Two qubits with XY exchange, and one mode with transverse coupling

With Pauli matrices X, Y, Z and an untruncated oscillator a, in units of a's quantum,
H = 0.25Z₁ + 0.5Z₂ − 0.25(X₁X₂ + Y₁Y₂) + a†a + 0.6(X₁ − X₂)(a + a†).
Bound the ground energy E from below, by sums of squares and by constraints on the ground state's moments.

Bounds are rounded outwards (lower ones down, upper ones up). Gaps and percentages come from the printed numbers, unless stated otherwise.

H is real and commutes with Z₁Z₂(−1)^(a†a). A Ritz state with up to 12 quanta gives E ≤ −1.4080854, which is S ≈ 0.658 below the uncoupled level at −0.750. Dropping the square A†A with A = 0.6(X₁ − X₂) + a leaves −0.72 + 0.25Z₁ + 0.5Z₂ + 0.47X₁X₂ − 0.25Y₁Y₂, so E ≥ −1.7597, a gap of 0.53 S.

Any other squares A†A may be dropped too, if what remains acts on the qubits alone. Letting A combine a, a† and qubit operators of the same symmetry gives −1.4809, closing 79% of that gap. Further terms in A, the best pair first, with the runners-up in brackets:
X₁X₂a and X₁X₂a†: −1.4335, 93% closed (in their place, the pair with Z₁Z₂a would reach about −1.4421 and that with Y₁Y₂a −1.4464).
Z₁a and Z₁a†: −1.4117, 99% closed (in their place, the pair with iY₁X₂a would reach about −1.4117 and that with Y₁Y₂a −1.4150).

Pruned and rounded, such a certificate is H = R + Σ Qᵢⱼvᵢ†vⱼ, with Q positive semidefinite and given by its lower triangle:
v = (X₁, iY₁, X₂, iY₂, a, a†, Z₁a, Z₁a†, X₁X₂a, X₁X₂a†),
Q = [0.214; −0.147, 0.271; −0.3, 0.203, 0.442; 0.163, −0.125, −0.25, 0.154; 0.23, −0.084, −0.321, 0.162, 0.292; 0.158, −0.109, −0.255, 0.162, 0.156, 0.185; −0.037, 0.183, 0.031, −0.018, 0.022, 0.009, 0.176; −0.012, 0.012, 0.023, −0.018, −0.009, −0.022, −0.001, 0.005; −0.18, 0.15, 0.267, −0.156, −0.175, −0.161, 0.04, 0.016, 0.171; 0.156, −0.096, −0.25, 0.156, 0.161, 0.175, 0.016, −0.02, −0.155, 0.171].
Expanding reproduces H's terms with oscillators, for example:
X₁a: 0.23 + 0.158 + 0.183 + 0.012 + 0.267 − 0.25 = 0.6
X₂a: −0.18 + 0.156 − 0.321 − 0.255 = −0.6
a†a: 0.292 + 0.185 + 0.176 + 0.005 + 0.171 + 0.171 = 1
iY₁a: 0.037 − 0.012 + 0.084 − 0.109 = 0
iY₂a: −0.162 + 0.162 = 0
X₁Z₂a: 0.156 − 0.156 = 0
Z₁X₂a: −0.15 + 0.096 + 0.031 + 0.023 = 0
iZ₁Y₂a: 0.018 − 0.018 = 0
a²: 0.156 − 0.001 − 0.155 = 0
Z₁a²: −0.009 + 0.009 = 0
What remains is R = −1.442, so E ≥ −1.442. This short version closes 90% of the first gap.

Allowing every A that is linear in the oscillator is the same as minimizing ⟨H⟩ over moments of degree 2 with all ⟨A†A⟩ ≥ 0, and gives −1.40865. An eigenstate also has ⟨[H, O]⟩ = 0, which that optimum violates. Of the most violated cases, these four gain most, with shares from unrounded bounds:
[H, X₁Z₂a] = −0.6Z₂ + 0.6iX₁Y₂ + 0.5iY₂a − X₁Z₂a + 0.5iY₁Z₂a + 1.2i(X₁Y₂a² + X₁Y₂a†a) has the mean −0.27. Imposed alone, it closes 96% of what is left.
[H, Z₁X₂a] = 0.6Z₁ − 0.6iY₁X₂ + 0.5iY₁a − Z₁X₂a + iZ₁Y₂a − 1.2i(Y₁X₂a² + Y₁X₂a†a) has the mean 0.26. Imposed alone, it closes 96% of what is left.
[H, X₁X₂a²] = 1.2(X₁a − X₂a) − 2X₁X₂a² + iX₁Y₂a² + 0.5iY₁X₂a² has the mean −0.35. Imposed alone, it closes 94% of what is left.
[H, iY₁a] = −0.6Z₁ + 0.6iY₁X₂ + 0.5X₁a − iY₁a + 0.5Z₁X₂a − 1.2(Z₁a² + Z₁a†a) has the mean 0.27. Imposed alone, it closes 89% of what is left.
A ground state has ⟨O†[H, O]⟩ ≥ 0 as well, since O cannot lower its energy. One case limits the fourth moment:
O = a²: ⟨1.2(X₁a†²a − X₂a†²a) + 2a†²a²⟩ ≤ 0.

In the table O runs over the products whose commutator fits the degree, and ⟨Oᵢ†[H, Oⱼ]⟩ is a positive matrix.
constraints | moments | lower bound | gap/S | time
degree 2: squares | 27 | −1.40865 | 8.6e-4 | 10 ms
and [H, O] | 27 | −1.4080937 | 1.3e-5 | 20 ms
and O†[H, O] | 27 | −1.4080937 | 1.3e-5 | 40 ms
degree 4: squares alone | 65 | −1.40864 | 8.4e-4 | 50 ms
and O†[H, O] for O = a² | 65 | −1.4080878 | 3.6e-6 | 30 ms
and [H, O] | 65 | −1.4080868 | 2.1e-6 | 30 ms
and O†[H, O] | 65 | −1.4080867* | 2.0e-6 | 0.1 s
*Proved, but the solver was too inaccurate to tell whether these constraints give more.
Squares of degree 4 alone gain nothing beyond numerical accuracy, as their quartic terms cannot cancel. The solver's residuals are bounded with the ground state's ‖aᵏψ‖ ≤ 1.2ᵏ, which follows from taking those powers for O. Maximizing ⟨H⟩ under the last row's constraints gives E ≤ −1.4080841 with no trial state.

With ⟨H⟩ held below the Ritz bound, the sixth row encloses these moments of the equal mixture of ground states:
moment | first row's optimum (uncertified) | proved
⟨Z₁⟩ | −0.359 | [−0.3905, −0.3903]
⟨Z₂⟩ | −0.478 | [−0.5398, −0.5396]
⟨X₁X₂⟩ | −0.850 | [−0.7710, −0.7709]
⟨Y₁Y₂⟩ | 0.219 | [0.1341, 0.1343]
⟨X₁a⟩ | −0.999 | [−0.9394, −0.9392]
⟨X₂a⟩ | 0.937 | [0.8730, 0.8732]
⟨a²⟩ | 1.161 | [1.0874, 1.0875]
⟨a†a⟩ | 1.086 | [0.9749, 0.9751]